Exact dimer ground states of a spin-(½, ½, 2) chain with one dimer and a lone spin per cell

Each cell n ∈ ℤ has spins aₙ, bₙ and cₙ of lengths ½, ½ and 2 (ħ = 1), in that order. With Tₙ = aₙ + bₙ,

H = D + λV, D = Σₙ 0.5 Tₙ², V = Σₙ [cₙ·Tₙ + aₙ₊₁·Tₙ].

Singlets on these dimers have energy 0. Bracket the range −λ₋ ≤ λ ≤ λ₊ in which no state is lower.

Bounds are rounded outwards (lower ones down, upper ones up), but values after ≈ are rounded to the nearest. Percentages come from the printed bounds.

If C is a spin, or a sum of spins, outside a dimer of total spin T, and has length at most ℓ, then −r T²/2 ≤ C·T ≤ ℓ T²/2, with r = 1 for ℓ = ½ and ℓ + 1 otherwise, the triplet being the worst case. H ≥ 0 as long as each dimer's term in D pays for its terms in λV.

For λ > 0, the terms of V, grouped by dimer, obey (cₙ + aₙ₊₁)·Tₙ ≥ −(7/2) Tₙ²/2, so λ₊ ≥ 2/7.

Any state with ⟨λV⟩ < 0 wins once |λ| > ⟨D⟩/|⟨V⟩|. Trial states that gained little or nothing are left out. As a product state that repeats every two cells, couple c₁ + a₂ (spin 5/2) with b₁ to total spin 2, pointing down, so that ⟨b₁·c₁⟩ = −7/5, ⟨b₁·a₂⟩ = −7/20, ⟨cᶻ₁⟩ = −28/15, ⟨aᶻ₂⟩ = −7/15 and ⟨bᶻ₁⟩ = 1/3; likewise c₂ + a₃ with b₂, pointing up. Per cell this has ⟨D⟩ = 163/180 and ⟨V⟩ = −511/180, so λ₊ ≤ 163/511 ≈ 0.3190. The best state of a finite run, with singlets and unpolarized lone spins elsewhere, gives λ₊ ≤ 0.3071 on a₁…c₂ (total spin 1), 0.3037 on a₁…b₃ (1) and 0.3003 on a₁…c₃ (1). Matrix-product states of bond dimension χ give λ₊ ≤ 0.9570/3.2298 ≤ 0.2964 (χ = 4), 0.8857/3.0180 ≤ 0.2935 (χ = 8) and 0.8769/2.9923 ≤ 0.2931 (χ = 16). Sharing each term among its copies in a cluster, equally or optimally, gives these lower bounds on λ₊:

best cluster tried of each length | equal shares | optimized | short of 0.2931 by | time
a₁…a₂ | 0.2857 | 0.2857 | 2.5% | 0.02 s
c₁…a₃ | 0.2857 | 0.2857 | 2.5% | 0.03 s
b₁…a₃ | 0.2857 | 0.2857 | 2.5% | 0.03 s
a₁…a₃ | 0.2857 | 0.2893 | 1.3% | 0.06 s
c₁…a₄ | 0.2857 | 0.2893 | 1.3% | 0.3 s
a₁…c₃ | 0.279 | 0.2894 | 1.3% | 2 s

So 0.2894 ≤ λ₊ ≤ 0.2931. The lower bound comes from the row a₁…c₃, and the upper from the state with χ = 16, by separate certificates that are not printed.

For λ < 0, the terms of −V, grouped by dimer, obey −(cₙ + aₙ₊₁)·Tₙ ≥ −(5/2) Tₙ²/2, so λ₋ ≥ 2/5.

As a product state that repeats every cell, point a₁, b₁, c₁ up. Per cell this has ⟨D⟩ = 1 and ⟨V⟩ = 5/2, so λ₋ ≤ 2/5. So λ₋ = 2/5 exactly.